Bounding an observable with 2-RDM conditions: 4 electrons in 5 orbitals of [CH₂=CH···H···CHO]⁺ with H1 1.78 Å from C2 and 1.15 Å from C7

The reacting complex [CH₂=CH···H···CHO]⁺, with H1 1.78 Å from C2 and 1.15 Å from C7, in a straight line. It lies in the xy plane. Bond lengths in Å: C7–O 1.19. We keep 4 electrons in 5 atom-centred combinations of RHF/6-31G orbitals, and freeze the other 26. They are 1 = s(H1), 2 = sp(C7→H1), 3 = pz(C7), 4 = pz(O), 5 = p(C2).

H = Σ h_pq E_pq + ½ Σ (pq|rs)(E_pq E_rs − δ_qr E_ps), where E_pq = a_p†a_q + b_p†b_q, and a and b annihilate up and down electrons. Our bounds are for this finite model, defined by these rounded integrals, with h_pq = h_qp, (pq|rs) = (qp|rs) = (rs|pq) and all others zero. All energies are in millihartree.
h11 = −1693, h22 = −1969, h33 = −1868, h44 = −1814, h55 = −1096, h12 = −390, h15 = −217, h25 = 13, h34 = −153
(11|11) = 832, (11|22) = 477, (11|33) = 375, (11|44) = 251, (11|55) = 345, (22|22) = 767, (22|33) = 611, (22|44) = 376, (22|55) = 224, (33|33) = 636, (33|44) = 370, (33|55) = 200, (44|44) = 835, (44|55) = 170, (55|55) = 632
(12|12) = 13, (13|13) = 4, (14|14) = 1, (15|15) = 8, (23|23) = 59, (24|24) = 3, (25|25) = 3, (34|34) = 5, (35|35) = 1, (45|45) = 1
(11|12) = 21, (11|15) = −9, (11|25) = 7, (11|34) = −5, (22|12) = −2, (22|15) = −3, (22|25) = 6, (22|34) = −11, (33|12) = −13, (33|15) = 1, (33|25) = 4, (33|34) = −6, (44|12) = −25, (44|15) = 16, (44|25) = −22, (44|34) = −16, (55|15) = −25, (55|25) = 20, (55|34) = −2
(12|15) = −2, (12|25) = 1, (12|34) = 1, (13|23) = 2, (14|24) = −1, (14|45) = 1, (15|25) = −2, (23|24) = −4, (23|35) = 5, (24|45) = −2

We want two-sided bounds on A = d2, the probability that sp(C7→H1) is doubly occupied, in the lowest singlet. Which conditions matter for it? The variational 2-RDM (two-electron reduced density matrix) lower bound, or bootstrap, is a semidefinite program. Its unknowns are the one- and two-body moments (expectation values), and it minimizes ⟨H⟩ under conditions that the true state meets. The moments that it finds, the minimizer, need not be those of any state. They can be taken real, and averaged over spin rotations and the changes of orbitals' signs that leave H unchanged. We start with the sum rules ⟨N⟩ = 4, ⟨E_pq N⟩ = 4⟨E_pq⟩ and ⟨S²⟩ = 0, and with ⟨O†O⟩ ≥ 0 for every O that removes two electrons (the P condition), adds two (Q) or moves one (G). To bound A, we minimize ⟨A⟩ or ⟨−A⟩ instead, with the ceiling ⟨H⟩ ≤ −5922.68, which is just above the energy of the trial state. At each step we try further conditions, going on to larger ones, up to a limit, if none gains much. We shortlist them by their results, and from that list keep the cheapest that narrows the range at least three quarters as much as the best. Tables also give the gain in the energy bound.

For orbital 1, say, α1 = a1†a1, β1 = b1†b1, α1′ = 1 − α1, n1 = E11, m1 = 2 − n1, q1 = n1 − 1, S1 is its spin, and s1 and d1 project on single and double occupation. A configuration lists the number of electrons in each orbital. We compare with a trial state, here the lowest singlet eigenvector, at −5922.687. Its main configurations, with their weights rounded down, are 11110 32.8%, 20110 13.3%, 11020 12.7%, 02110 9.5%, 01111 6.3%, 10111 5.7%. Numbers are computed in floating point unless they are called proved. Proved bounds are rounded outwards. Unproved energies and gains can be off by 1 in their last digit, as we round them so that they add up. Working uses the printed numbers, an expectation value given without working uses the unrounded moments, and a 0 may be a small number rounded.

The trial state has ⟨A⟩ = 0.1473. Adding λA to H, made Hermitian, would change its energy by λ⟨A⟩ − ½χλ² to second order, with χ = 0.232 per hartree. So actual states with a small extra energy g can shift ⟨A⟩ by about √(2χg). P, Q and G bound the energy by −5924.545, which is g = 1.865 below the ceiling, and that suggests a range of ±0.0294. Diagonalizing H + λA for all λ shows that actual singlet states within that g shift it by −0.0282 and +0.0305 at most.

Step 1. The range is 0.1173 to 0.1756, a width of 0.0583. We always look at the end that is further from the trial state's value. Here that is the lower end, the minimizer of ⟨A⟩. We show a few of the moments, rounded, in units of 10⁻⁵. We mostly pick ones that differ a lot from the trial state's, or that A or a test below depends on.
moment | meaning | trial state | minimizer
d2 | sp(C7→H1) doubly occupied | 14733 | 11727
q1 | excess electrons in s(H1) | −4715 | −1926
q2 | excess electrons in sp(C7→H1) | −12941 | −17859
S1·S3 | spin correlation of s(H1) and pz(C7) | −1385 | −1939
S2·S3 | spin correlation of sp(C7→H1) and pz(C7) | 1731 | 2614
S3·S4 | spin correlation of pz(C7) and pz(O) | −50913 | −51420
E51 | an electron from s(H1) to p(C2) | 40615 | 43548
Against the trial state, the minimizer changes the terms of H that move no electrons by −6.56. Among the others, it saves most on moving an electron from s(H1) to p(C2) (−12.17).

In the first two steps we search separately for broken equations ⟨[H, E_pq]⟩ = 0, and may reserve a numbered test for one of them, even if other kinds of test promise more. To find the other numbered tests, we scan thousands of simple inequalities at the minimizer, and pick a few that it breaks, favouring short ones with a large estimated gain.

(1) An eigenstate's energy doesn't change to first order when s(H1) is rotated into sp(C7→H1), so ⟨[H, E21]⟩ = 0. We write out the commutator's largest terms, with the moments as plain numbers, and add the others last.
⟨[H, E21]⟩ = ⟨−244 E21 + 329 E21m1 + 264 E21n2 + 212 E52 + 419 q2 + 236 E21q3 + 125 E21q4 + …⟩ = −244(0.87478) + 329(0.43293) + 264(0.33688) + 212(0.38607) + 419(−0.17859) + 236(−0.16593) + 125(0.16629) + (−53.532) ≈ −46.964, which is impossible.

Erdahl's T2 condition is ⟨O†O + OO†⟩ ≥ 0 for any sum O of products of a creator followed by two annihilators. The three-body terms cancel.
(2) This tests the spins and occupations of sp(C7→H1), pz(C7) and pz(O) with the T2 operators u = b3†a3a4 and v = b2†a2a4, writing (u,v) for ⟨u†v + vu†⟩.
(u,u) = ⟨α3β3′α4 + α3′β3α4′⟩ = ⟨β3 − α3β3 + α3α4 − β3α4⟩ = 41093 − 6794 + 0 − 34280 = 19
(v,v) = ⟨α2β2′α4 + α2′β2α4′⟩ = ⟨β2 − α2β2 + α2α4 − β2α4⟩ = 41071 − 11727 + 23887 − 25657 = 27574
(u,v) = ⟨−a2†b3†b2a3⟩ = 1743
For O = 16u − v, (O,O) = 256(19) + 27574 − 32(1743) = −23338, which is impossible. The trial state gives 9766.

(3) X = β3 + β4 − α1 takes integer values, so X(X − 1) ≥ 0.
⟨½X(X − 1)⟩ = ⟨α1 − α1β3 − α1β4 + β3β4⟩ = 49037 − 21025 − 28020 + 0 = −8, which is impossible. The trial state gives 23.4.

T1 is like T2, but for products of three annihilators. T2′ extends T2 by letting each of its two squares add its own single annihilators, on any of the same orbitals, to O. Braces limit O to some orbitals. Three sets in braces give the orbitals for each of O's three factors. Doublet or quartet limits O to that spin. We can ask that a few orbitals have a positive reduced density matrix, with only the electron numbers and spins that the other orbitals can complete. Its higher moments are new unknowns, shared with any other condition on those orbitals. The Brillouin conditions are ⟨[H, E_pq]⟩ = 0, which holds in any eigenstate.
A condition's cost is its number of Lagrange multipliers: one for an equation or inequality, and r(r + 1)/2 for each spin block with r rows, which makes 1000 for P, Q and G.
To search for good orbitals for a type of condition, we estimate the gains of many choices for the end that we look at, solve with up to three of the most promising, and list the best for that end. Other candidates may just take the orbitals of a numbered test. In all we solve with 16 conditions, and list 9.
condition | cost | energy gain | least ⟨A⟩ | greatest ⟨A⟩ | width
(1) alone | 1 | 0.000 | 0.1264 | 0.1645 | 0.0381
quartet T2 on {1,2} | 3 | 0.000 | 0.1173 | 0.1756 | 0.0583
Brillouin conditions | 10 | 0.000 | 0.1309 | 0.1600 | 0.0291
(2) for every choice of orbitals | 60 | 0.189 | 0.1193 | 0.1747 | 0.0554
quartet T2 on {1,2,3,4}†{2,4}{3,4} | 78 | 0.498 | 0.1221 | 0.1722 | 0.0501
density matrix of {2,3,4} | 91 | 0.899 | 0.1257 | 0.1679 | 0.0422
density matrix of {1,3,4} | 91 | 0.437 | 0.1211 | 0.1725 | 0.0514
T2′ on {1,2}†{3}{3,4} | 108 | 0.480 | 0.1217 | 0.1724 | 0.0507
T1 on {4}{2,3,4}{1,2,4,5} | 135 | 0.767 | 0.1248 | 0.1698 | 0.0450
The Brillouin conditions close 0% of the energy gap, but 50% of the range. We keep the Brillouin conditions.

Step 2. We look at the lower end, the minimizer of ⟨A⟩. The unit is now 10⁻⁴.
moment | meaning | trial state | minimizer
d2 | sp(C7→H1) doubly occupied | 1473 | 1309
S2·S3 | spin correlation of sp(C7→H1) and pz(C7) | 173 | 288
S2·S4 | spin correlation of sp(C7→H1) and pz(O) | −184 | −292
S3·S4 | spin correlation of pz(C7) and pz(O) | −5091 | −5142
E51 | an electron from s(H1) to p(C2) | 4062 | 4086

(4) This tests the spins and occupations of sp(C7→H1), pz(C7) and pz(O) with the T2 operators u = b4†a3a4, v = b3†a3a4 and w = b2†a2a3.
(u,u) = ⟨α3α4β4′ + α3′α4′β4⟩ = ⟨β4 + α3α4 − α3β4 − α4β4⟩ = 5912 + 0 − 3428 − 2480 = 4
(v,v) = ⟨α3β3′α4 + α3′β3α4′⟩ = ⟨β3 − α3β3 + α3α4 − β3α4⟩ = 4084 − 653 + 0 − 3428 = 3
(w,w) = ⟨α2β2′α3 + α2′β2α3′⟩ = ⟨β2 − α2β2 + α2α3 − β2α3⟩ = 4367 − 1309 + 1820 − 1628 = 3250
(u,v) = ⟨b4†b3 − b4†b3α3 − b4†b3α4⟩ = 4399 − 1490 − 2908 = 1
(u,w) = ⟨a2†b4†b2a4⟩ = 195
(v,w) = ⟨a4†b2†b3a2⟩ = −40
For O = 16u − 5v − w, (O,O) = 256(4) + 25(3) + 3250 − 160(1) − 32(195) + 10(−40) = −2451, which is impossible. The trial state gives 914.

We solve with 10 conditions, and list 5.
condition | cost | energy gain | least ⟨A⟩ | greatest ⟨A⟩ | width
(4) with any coefficients | 6 | 0.115 | 0.1318 | 0.1600 | 0.0282
T2 on {1,2} | 39 | 0.000 | 0.1309 | 0.1600 | 0.0291
T2 on {2,3,4}†{3}{2,4} | 99 | 0.188 | 0.1323 | 0.1599 | 0.0276
T1 on {2,3}{2,3}{1,2,4,5} | 111 | 0.755 | 0.1353 | 0.1582 | 0.0229
doublet T1 on {1,4}{3,4}{1,2,4,5} | 210 | 0.837 | 0.1354 | 0.1571 | 0.0217
We keep T1 on {2,3}{2,3}{1,2,4,5}.

Step 3. We look at the lower end, the minimizer of ⟨A⟩.
moment | meaning | trial state | minimizer
d2 | sp(C7→H1) doubly occupied | 1473 | 1353
s2 | sp(C7→H1) singly occupied | 5759 | 6007
s4 | pz(O) singly occupied | 6803 | 6836
E51 | an electron from s(H1) to p(C2) | 4062 | 4084
E41E24 | electrons from s(H1) to pz(O) and from pz(O) to sp(C7→H1) | −5273 | −5203

(5) X = −q3 − q4, or 2 less the electrons in pz(C7) and pz(O), takes integer values, so X² ≥ X.
⟨X⟩ = ⟨−q3 − q4⟩ = −(−1854) − 1834 = 20
⟨X²⟩ = ⟨2 − s3 − s4 + 2 q3q4⟩ = 20000 − 6828 − 6836 + 2(−3164) = 8
⟨½X(X − 1)⟩ = ½(8) − ½(20) = −6, which is impossible. The trial state gives 4.1.

(6) This tests the amplitude for moving a pair from sp(C7→H1) to pz(C7) with the T2 operators u = b2†a3a4, v = b1†a3a4 and w = b3†a2a4.
(u,u) = ⟨β2′α3α4 + β2α3′α4′⟩ = ⟨β2 − β2α3 − β2α4 + α3α4⟩ = 4357 − 1638 − 2720 + 2 = 1
(v,v) = ⟨β1′α3α4 + β1α3′α4′⟩ = ⟨β1 − β1α3 − β1α4 + α3α4⟩ = 4736 − 2006 − 2729 + 2 = 3
(w,w) = ⟨α2β3′α4 + α2′β3α4′⟩ = ⟨β3 − α2β3 + α2α4 − β3α4⟩ = 4073 − 1638 + 2566 − 3406 = 1595
(u,v) = ⟨b2†b1 − b2†b1α3 − b2†b1α4⟩ = 4419 − 1765 − 2656 = −2
(u,w) = ⟨−a3†b3†b2a2⟩ = 39
(v,w) = ⟨−a3†b3†b1a2⟩ = 32
For O = 20u + 15v − w, (O,O) = 400(1) + 225(3) + 1595 + 600(−2) − 40(39) − 30(32) = −1050, which is impossible. The trial state gives 679.

A triangle inequality says that the probabilities of an occupation pattern on three spin orbitals and of its opposite have a nonnegative sum. The stability condition is ⟨[O†, [H, O]]⟩ ≥ 0 for every combination O of the E_pq, which keeps N and S and so can't lower the energy.
We solve with 12 conditions, and list 8.
condition | cost | energy gain | least ⟨A⟩ | greatest ⟨A⟩ | width
(5) alone | 1 | 0.020 | 0.1355 | 0.1582 | 0.0227
(5) for every choice of orbitals | 10 | 0.020 | 0.1355 | 0.1582 | 0.0227
T2 on {1,2,5}†{3,4}{3,4} | 84 | 0.226 | 0.1370 | 0.1572 | 0.0202
(6) for every choice of orbitals | 120 | 0.000 | 0.1354 | 0.1582 | 0.0228
all triangle inequalities | 240 | 0.000 | 0.1353 | 0.1582 | 0.0229
density matrices of {1,2,3}, {1,2,5} and {2,3,4} | 273 | 0.592 | 0.1390 | 0.1546 | 0.0156
stability condition | 325 | 0.000 | 0.1353 | 0.1582 | 0.0229
T1 on {3,4}{1,3,4}{1,2,4,5} | 328 | 0.438 | 0.1378 | 0.1556 | 0.0178
We keep the density matrices of {1,2,3}, {1,2,5} and {2,3,4}.

Step 4. We look at the lower end, the minimizer of ⟨A⟩.
moment | meaning | trial state | minimizer
d2 | sp(C7→H1) doubly occupied | 1473 | 1390
s2 | sp(C7→H1) singly occupied | 5759 | 5935
S1·S2 | spin correlation of s(H1) and sp(C7→H1) | −3638 | −3724
E51 | an electron from s(H1) to p(C2) | 4062 | 4072
E21² | a pair from s(H1) to sp(C7→H1) | 3359 | 3200

We solve with 9 conditions, and list 5.
condition | cost | energy gain | least ⟨A⟩ | greatest ⟨A⟩ | width
T2′ on {1,2} | 81 | 0.000 | 0.1390 | 0.1546 | 0.0156
doublet T1 on {3,4}{3,4}{1,2,4,5} | 105 | 0.378 | 0.1430 | 0.1512 | 0.0082
all triangle inequalities | 240 | 0.000 | 0.1390 | 0.1546 | 0.0156
density matrices of {1,2,4}, {1,3,4} and {1,3,5} | 273 | 0.069 | 0.1399 | 0.1543 | 0.0144
quartet T2 on {2,3,4,5} | 300 | 0.241 | 0.1413 | 0.1528 | 0.0115
We keep doublet T1 on {3,4}{3,4}{1,2,4,5}.

For comparison, we add whole conditions to P, Q and G in place of ours.
condition | cost | energy gap | width | width with the Brillouin conditions too
all of T1 | 875 | 0.236 | 0.0212 | 0.0107
all of T2′ | 10455 | 0.005 | 0.0048 | 0.0024

For the conditions that we kept, the Lagrange multipliers write A and −A as constants plus terms with nonnegative expectation values (sum-of-squares certificates, too long to print). Rounding them and the trial state, checking in exact arithmetic and rounding the result outwards proves 0.1430 ≤ ⟨A⟩ ≤ 0.1513.